A donor in a prolate valley and a magnetic field

The masses along x, y and z are 1, 1 and 10. In effective atomic units H = ½(p_x + A_x)² + ½(p_y + A_y)² + 0.05p_z² − 1/r, with A = 0.1(−y, x, 0) for a field B = 0.2. Enclose E, the lowest level with L_z = m = −1 and even parity under z → −z, in the 3D continuum.

Bounds are rounded outwards (lower ones down, upper ones up). Gaps and percentages come from the printed numbers.

Without the attraction the spectrum starts at E₀ = 0.1, the lowest Landau level.

Lowering every inverse mass to 0.1 and dropping the harmonic term leaves a Coulomb level with n = 2, so E ≥ −1/(2·0.1·2²) − 0.1 ≥ −1.3500. The kinetic energy contains 0.05(p_x² + p_y² + p_z²) and 0.45(p_x² + p_y²). Each can take part of the charge, as a Coulomb problem in 3 and 2 dimensions with n ≥ 2 and 3/2. Shares in the ratio 0.4 : 2.025 give E ≥ −1/4.85 − 0.1 ≥ −0.3062. From above, the trial function r e^(−λr) with nℓ = 2p has ⟨H⟩ = 0.41λ² − 0.5λ − 0.1 + 0.03/λ², and λ = 0.77 gives E ≤ −0.1913.

To prove E ≥ ε, show that H − ε has no negative eigenvalue. For a share t of the kinetic energy, write H − ε = [t(p² + λ²)/2 − 1/r] + W. The bracket is diagonal in the Sturmians, which are Coulomb functions with the common exponent λ and ⟨1/r⟩ = 1. Its entries are tλn − 1, with n = radial nodes + ℓ + 1, so only the first few are negative. W is a sum of squares ‖Xψ‖². Projecting each Xψ on a few Sturmians can only lower it, and leaves a finite matrix (Bazley–Fox).

Take t = 0.1, λ = 2.95 and ε = −0.3552, so that W = 0.45|p_x − ip_y − 0.1i(x − iy)|² + 0.0005(x² + y²) + 0.000075 in this sector, where |X|² means X†X. Drop the last term, which is positive. Let c₁ to c₈ be ψ's coefficients on (nℓ) = 2p, 3p, 4p, 4f, 5p, 5f, 6p, 6f. The bracket is nonnegative on all others, and on these it gives
  −0.41c₁² − 0.115c₂² + 0.18c₃² + 0.18c₄² + 0.475c₅² + 0.475c₆² + 0.77c₇² + 0.77c₈².
Projected on n ≤ 4, the term in |p_x − ip_y − 0.1i(x − iy)|² adds
  1.903(c₁ + 0.4290c₂ − 0.3250c₃ + 0.4105c₄ − 0.1929c₅ + 0.1491c₆ + 0.005420c₇ − 0.003548c₈)²
  + 1.751(c₂ + 0.09700c₃ − 0.02402c₄ − 0.5349c₅ + 0.4145c₆ + 0.01443c₇ − 0.009450c₈)².
The term in x² + y² adds
  2.337e-4(c₁ − 1.500c₂ + 0.9487c₃ − 0.5164c₄ − 0.2236c₅ + 0.1826c₆)²
  + 4.090e-4(c₂ − 1.897c₃ + (8√15/105)c₄ + 1.342c₅ − 0.5738c₆ − 0.3381c₇ + 0.2213c₈)²
  + 2.142e-4(c₃ − 1.607c₅ + 0.6803c₇)²
  + 2.448e-4(c₄ − 0.9321c₆ + 0.2727c₈)²
  + 3.098e-5(c₅ − 0.7559c₇)²
  + 1.434e-4(c₆ − 0.4714c₈)².
The sum has the diagonal 1.49, 1.99, 0.399, 0.502, 1.05, 0.819, 0.771, 0.770. Eliminating c₈ down to c₁ gives the pivots 0.770, 0.771, 0.818, 0.808, 0.483, 0.265, 0.575, 0.0093. With no negative pivots, E ≥ −0.3552.

Now every square is projected on n ≤ N + 1 and ℓ ≤ max ℓ + 1. The upper bound is Rayleigh–Ritz's on n ≤ N, with its own λ, and both are checked in interval arithmetic.
N | max ℓ | functions | λ | t | lower | upper | gap/binding | seconds, given λ
2 | 1 | 1 | 3.5 | 0.095 | −0.51 | −0.191 | 1.0 | 0.04
3 | 2 | 2 | 2.8 | 0.099 | −0.36 | −0.193 | 0.53 | 0.05
4 | 3 | 4 | 2.2 | 0.099 | −0.238 | −0.2113 | 0.084 | 0.04
6 | 5 | 9 | 2.2 | 0.099 | −0.2189 | −0.2158 | 0.0098 | 0.04
8 | 7 | 16 | 2.2 | 0.099 | −0.21732 | −0.21677 | 0.0017 | 0.04
11 | 10 | 30 | 2.5 | 0.095 | −0.217140 | −0.217055 | 2.7e-4 | 0.04
15 | 14 | 56 | 3 | 0.067 | −0.2171151 | −0.2171112 | 1.2e-5 | 0.06
21 | 18 | 108 | 4 | 0.038 | −0.21711356 | −0.21711334 | 6.9e-7 | 0.06
The binding energy obeys 0.31711334 ≤ E₀ − E ≤ 0.31711356, and relative gaps use its lower end. The earlier lower bounds fall short of the best upper one by 357% (heaviest mass), 28% (split charge) and 44% (the worked projection).

At N = 15 and ε = −0.2171151, W = 0.4665|p_x − ip_y − 0.1i(x − iy)|² + 0.000335(x² + y²) + 0.0165p_z² + 0.0022151. Without the term in |p_x − ip_y − 0.1i(x − iy)|², the bound is −1.7; without x² + y², the bound is −0.2203; without p_z², the bound is −0.2253.

Keeping only the lowest angular momenta, at N = 15 and the same λ, with t searched afresh:
max ℓ | its weight in ψ at N = 21 (uncertified) | lower | upper
1 | 0.86247 | −0.34 | −0.194
3 | 0.11805 | −0.2253 | −0.2117
5 | 0.01670 | −0.21793 | −0.2159
7 | 0.00238 | −0.21723 | −0.21687
9 | 3.5e-4 | −0.217133 | −0.217066

The best Ritz function's moments (uncertified), with the first trial's in brackets, are ⟨1/r⟩ ≈ 0.420 (0.385), ⟨x² + y²⟩ ≈ 9.29 (10.1), ⟨z²⟩ ≈ 0.621 (2.53), ⟨p_x² + p_y²⟩ ≈ 0.470 (0.474) and ⟨p_z²⟩ ≈ 0.430 (0.119).

Other levels, bounded the same way:
sector | level | lower | upper | level − E ≥ | ≤
m = 0, even in z | 1 | −0.91778 | −0.91775 | −0.70067 | −0.70063
m = 0, odd in z | 1 | −0.38287 | −0.38286 | −0.16576 | −0.16574
m = −1, odd in z | 1 | −0.13916 | −0.13915 | 0.07795 | 0.07797

The sector's lowest level of H + gp_z² is concave in g, and its slope is the mean ⟨p_z²⟩. So the chords between lower bounds at ±g and E ≤ −0.21711334 enclose that mean.
g | lower at g | lower at −g | mean ≥ | ≤
0.01 | −0.21309104 | −0.22175932 | 0.402 | 0.465
0.002 | −0.21626565 | −0.21798604 | 0.423 | 0.437
0.0002 | −0.21702769 | −0.21719967 | 0.4282 | 0.4317